A conformal image of the disc, of degree 9 and with twofold symmetry

The region is the image of |z| < 1 under f = z + z³/3 + z⁵/15 + z⁷/21 + z⁹/27. Bound the lowest eigenvalue λ of the continuum −∇² with a hard wall.

Bounds are rounded outwards (lower ones down, upper ones up). Gaps and percentages come from the printed bounds.

Here f′ = 1 + z² + z⁴/3 + z⁶/3 + z⁸/3. As (1 − z²)f′ = 1 − 2z⁴/3 − z¹⁰/3 has a positive real part, f is close-to-convex and so one-to-one (Kaplan). Pulled back to the disc, with z = r exp(iθ), the problem is −∇²ψ = λ|f′|²ψ. The area is π(1 + 1/3 + 1/45 + 1/63 + 1/81) ≤ 1.38378π, so with j = 2.4048255…, Faber–Krahn gives λ ≥ j²/1.38378 ≥ 4.179. The trial state 1 − r² gives λ ≤ 1/(1/6 + 1/60 + 1/1890 + 1/4536 + 1/8910) ≤ 5.430. The torsion function solves −∇²w₁ = |f′|² term by term:

source | term of w₁ | ∫source×w₁/π
1 | (1 − r²)/4 | 0.147564
r⁴ | (1 − r⁶)/36 | 0.025912
r⁸/9 | (1 − r¹⁰)/900 | 0.001182
r¹²/9 | (1 − r¹⁴)/1764 | 0.000643
r¹⁶/9 | (1 − r¹⁸)/2916 | 0.000404
2r² × cos 2θ | (r² − r⁴)/6 × cos 2θ | 0.016277
2r⁶/3 × cos 2θ | (r² − r⁸)/90 × cos 2θ | 0.002217
2r¹⁰/9 × cos 2θ | (r² − r¹²)/630 × cos 2θ | 0.000401
2r¹⁴/9 × cos 2θ | (r² − r¹⁶)/1134 × cos 2θ | 0.000252
2r⁴/3 × cos 4θ | (r⁴ − r⁶)/30 × cos 4θ | 0.000610
2r⁸/3 × cos 4θ | (r⁴ − r¹⁰)/126 × cos 4θ | 0.000336
2r¹²/9 × cos 4θ | (r⁴ − r¹⁴)/810 × cos 4θ | 0.000071
2r⁶/3 × cos 6θ | (r⁶ − r⁸)/42 × cos 6θ | 0.000230
2r¹⁰/3 × cos 6θ | (r⁶ − r¹²)/162 × cos 6θ | 0.000145
2r⁸/3 × cos 8θ | (r⁸ − r¹⁰)/54 × cos 8θ | 0.000069

The last column adds up to m₁ ≤ 0.19632. The disc with the same torsional rigidity πm₁ has a lower level (Kohler-Jobin), so λ ≥ j²/√(8m₁) ≥ 4.6146. Iterate −∇²wₙ₊₁ = |f′|²wₙ exactly, with mₙ = ∫|f′|²wₙ/π and m₀ = area/π. Then wₙ has the energy m₂ₙ₋₁/m₂ₙ, an upper bound, and the variance m₂ₙ₋₂/m₂ₙ − (m₂ₙ₋₁/m₂ₙ)². From below, Payne–Rayner's (∫ψ)² ≥ (4π/λ)∫ψ² gives λ²ⁿ⁺¹ ≥ 4/m₂ₙ, and Temple can use λ₂ ≥ 8.35, twice Faber–Krahn's bound (Krahn–Szegő).

n | m₂ₙ₋₁ | m₂ₙ | variance | Payne–Rayner | Temple | upper | Temple's gap/upper | time so far
1 | 0.19631414 | 0.037090516 | 9.294 | 4.7599 | 2.252 | 5.293 | 57% | 3 ms
2 | 0.0072495080 | 0.0014269658 | 0.182 | 4.8924 | 5.024 | 5.0804 | 1.1% | 20 ms
3 | 0.00028139996 | 5.5523045×10⁻⁵ | 0.01413 | 4.9424 | 5.0638 | 5.0682 | 0.087% | 90 ms

The best mixtures of the first two, three and four iterates put λ in [5.039, 5.072], [5.06634, 5.06691] and [5.066871, 5.066874]. Against the last upper bound, Faber–Krahn is 18% too low, and Kohler-Jobin 8.9%.